Bounds on the magnetization curve of the spin-1/2 Heisenberg antiferromagnet on a 1/4-depleted body-centred cubic lattice, J = (1, 3/4, 1/2)

Spins 1/2 sit on an infinite body-centred cubic lattice with 1/4 of its sites removed. Its 3D cell has six sites (A1, A2, B1 to B4), and B3(0,1,0) is B3 shifted by (0,1,0) cells. Each cell's 16 bonds form three symmetry classes:
class 1, J₁ = 1: A1–B3(0,1,0), A1–B4(0,0,1), A2–B1(0,0,−1), A2–B2(0,−1,0) (making three-site paths)
class 2, J₂ = 3/4: A1–B3, A1–B4, A2–B1, A2–B2 (making three-site paths)
class 3, J₃ = 1/2: A1–B1, A1–B1(1,0,0), A1–B2, A1–B2(1,0,0), A2–B3, A2–B3(−1,0,0), A2–B4, A2–B4(−1,0,0) (making one-dimensional strands)
H = Σ J Sᵢ·Sⱼ − h Σ Sᶻᵢ counts each bond once, with ħ = 1. Bound the ground-state energy per site e at every h ≥ 0, and the field h* at which all spins become polarized.

Decimal bounds and ranges are rounded outwards (lower ends down, upper ends up). Gaps and the trial energy's size come from the rounded bounds.

Let c₁, c₂, c₃ be the mean of ⟨S·S⟩ over each class, and m that of ⟨Sᶻ⟩, which by site letter is m = (1/3)m(A) + (2/3)m(B). Then e = (2/3)c₁ + (1/2)c₂ + (2/3)c₃ − hm. A piece with total spin T has Tᶻ ≤ T, so any rising line under its levels, plotted against T, is an operator inequality in Tᶻ. Averaged over the piece's symmetry copies, it holds for these means in any state. S₁, S₂, … are a piece's spins as listed, and a sum of spins shares its letter with its quantum number.

The bond A1–B3(0,1,0) has levels −3/4, 1/4 at T = 0, 1, so c₁ ≥ max[−3/4, m(A) + m(B) − 3/4].
The bond A1–B3 likewise gives c₂ ≥ max[−3/4, m(A) + m(B) − 3/4].
The bond A1–B1 likewise gives c₃ ≥ max[−3/4, m(A) + m(B) − 3/4].
(a) On the eight-arm star {A1, B1, B2, B3, B4, B1(1,0,0), B2(1,0,0), B3(0,1,0), B4(0,0,1)}, K = S₂+…+S₉ and T = S₁+K give S₁·K = (1/2)T(T+1) − (1/2)K(K+1) − 3/8. Its lowest level for each T is −1, −3/2, −2, −5/2, 2 at T = 1/2, 3/2, 5/2, 7/2, 9/2, and Tᶻ averages to m(A) + 8m(B). So
  2c₁ + 2c₂ + 4c₃ ≥ max[−5/2, (9/2)m(A) + 36m(B) − 73/4].
(b) On the four-arm star {A1, B3, B4, B3(0,1,0), B4(0,0,1)}, K = S₂+S₃+S₄+S₅ and T = S₁+K give S₁·K = (1/2)T(T+1) − (1/2)K(K+1) − 3/8. Its lowest level for each T is −1, −3/2, 1 at T = 1/2, 3/2, 5/2, and Tᶻ averages to m(A) + 4m(B). So
  2c₁ + 2c₂ ≥ max[−3/2, (5/2)m(A) + 10m(B) − 21/4].
(c) On the complete bipartite graph of 2 + 4 sites {A1, A2, B1, B2, B3, B4}, K = S₁+S₂, L = S₃+S₄+S₅+S₆ and T = K+L give K·L = (1/2)T(T+1) − (1/2)L(L+1) − (1/2)K(K+1). Its lowest level for each T is −2, −3, −1, 2 at T = 0, 1, 2, 3, and Tᶻ averages to 2m(A) + 4m(B). So
  4c₂ + 4c₃ ≥ max[−3, 4m(A) + 8m(B) − 5, 6m(A) + 12m(B) − 7].
(d) On the two-arm star {A1, B3(0,1,0), B4(0,0,1)}, K = S₂+S₃ and T = S₁+K give S₁·K = (1/2)T(T+1) − (1/2)K(K+1) − 3/8. Its lowest level for each T is −1, 1/2 at T = 1/2, 3/2, and Tᶻ averages to m(A) + 2m(B). So
  2c₁ ≥ max[−1, (3/2)m(A) + 3m(B) − 7/4].

Minimizing e under these, with c₁ ≤ 1/4, c₂ ≤ 1/4, c₃ ≤ 1/4, |m(A)| ≤ 1/2 and |m(B)| ≤ 1/2, gives a broken line:
h | optimal c₁, c₂, c₃ | optimal m(A), m(B) | e ≥
0 to 3/8 | −1/2, −1/4, −1/4 | −1/2, 1/2 | −5/8 − (1/6)h
3/8 to 17/8 | −11/28, −5/14, −1/4 | −3/14, 3/7 | −17/28 − (3/14)h
17/8 to 101/29 | −43/140, −3/70, −9/20 | −11/70, 16/35 | −221/420 − (53/210)h
101/29 to 489/116 | −1/8, −1/29, −25/116 | 2/29, 27/58 | −85/348 − (1/3)h
above 489/116 | 1/4, 1/4, 1/4 | 1/2, 1/2 | 11/24 − (1/2)h
As e is concave in h, and its slope is at least −1/2, only the corners need proof, each by a positive combination of the inequalities:
  h = 0: e = (1/3)(c₁ + c₂ + 2c₃) + (1/6)(c₁ + c₂) + (1/6)c₁ ≥ −5/12 − 1/8 − 1/12 = −5/8
  h = 3/8: e = (1/3)(c₁ + c₂ + 2c₃) + (1/6)(c₁ + c₂) + (1/24)(4c₁ − 3m(A) − 6m(B)) ≥ −5/12 − 1/8 − 7/48 = −11/16
  h = 17/8: e = (1/6)(c₁ + c₂ + 2c₃) + (1/3)(c₂ + c₃ − m(A) − 2m(B)) + (1/8)(4c₁ − 3m(A) − 6m(B)) ≥ −5/24 − 5/12 − 7/16 = −17/16
  h = 101/29: e = (9/58)(c₃ − m(A) − m(B)) + (1/348)(4c₁ + 4c₂ + 8c₃ − 9m(A) − 72m(B)) + (85/174)(c₂ + c₃ − m(A) − 2m(B)) + (19/116)(4c₁ − 3m(A) − 6m(B)) ≥ −27/232 − 73/696 − 425/696 − 133/232 = −163/116
  h = 489/116: e = (9/58)(c₃ − m(A) − m(B)) + (1/348)(4c₁ + 4c₂ + 8c₃ − 9m(A) − 72m(B)) + (85/348)(2c₂ + 2c₃ − 3m(A) − 6m(B)) + (19/116)(4c₁ − 3m(A) − 6m(B)) ≥ −27/232 − 73/696 − 595/696 − 133/232 = −287/174

Trial states give upper bounds. In the cone state the spins have azimuth 0° at A1, 0° at A2, 180° at B1, 180° at B2, 180° at B3, 180° at B4 in every cell, and one polar angle θ. So e ≤ −(11/24) sin²θ + (11/24) cos²θ − (1/2)h cos θ, which is least at cos θ = (3/11)h, up to 1.
State 1 has A1 and A2 down and the rest up: c₁ = −1/4, c₂ = −1/4, c₃ = −1/4 and m = 1/6, so e ≤ −11/24 − (1/6)h.
State 2 has all spins up: c₁ = 1/4, c₂ = 1/4, c₃ = 1/4 and m = 1/2, so e ≤ 11/24 − (1/2)h.

The pieces are added one at a time below. Gaps are relative to 0.458, the size of the trial energy at h = 0. The last column is what the inequalities allow once e is at most the trial energy, before that is rounded.
h | e ≥ from bonds | with (a) | with (b) | with (c) | with (d) | e ≤ | gap | m over its saturated value
0 | −1.375 | −0.792 | −0.667 | −0.667 | −0.625 | −0.458 (state 1) | 36% | ≤ 0.55
1 | −1.542 | −0.959 | −0.855 | −0.850 | −0.822 | −0.625 (state 1) | 43% | ≤ 0.63
2 | −1.709 | −1.157 | −1.123 | −1.096 | −1.036 | −0.791 (state 1) | 53% | 0.16 to 0.78
3 | −1.875 | −1.448 | −1.398 | −1.359 | −1.284 | −1.071 (cone) | 47% | 0.29 to 0.96
4 | −2.042 | −1.740 | −1.673 | −1.631 | −1.578 | −1.541 (state 2) | 8.1% | 0.52 to 1.00

Above h = 489/116 the lower bound equals the polarized state's energy, so h* ≤ 489/116. The cone is lower than that state up to h = 11/3. Small tilts εu, with u = 2, 2, −1, −1, −1, −1 on A1, A2, B1, B2, B3, B4, do better. As Σ(uᵢ − uⱼ)² is 36, 36 and 72 by class, they change a cell's energy by ε²/2 times hΣSᵢuᵢ² − ΣJSᵢSⱼ(uᵢ − uⱼ)² = 6h − 99/4, which is negative for h < 33/8. So 4.125 ≤ h* ≤ 4.216.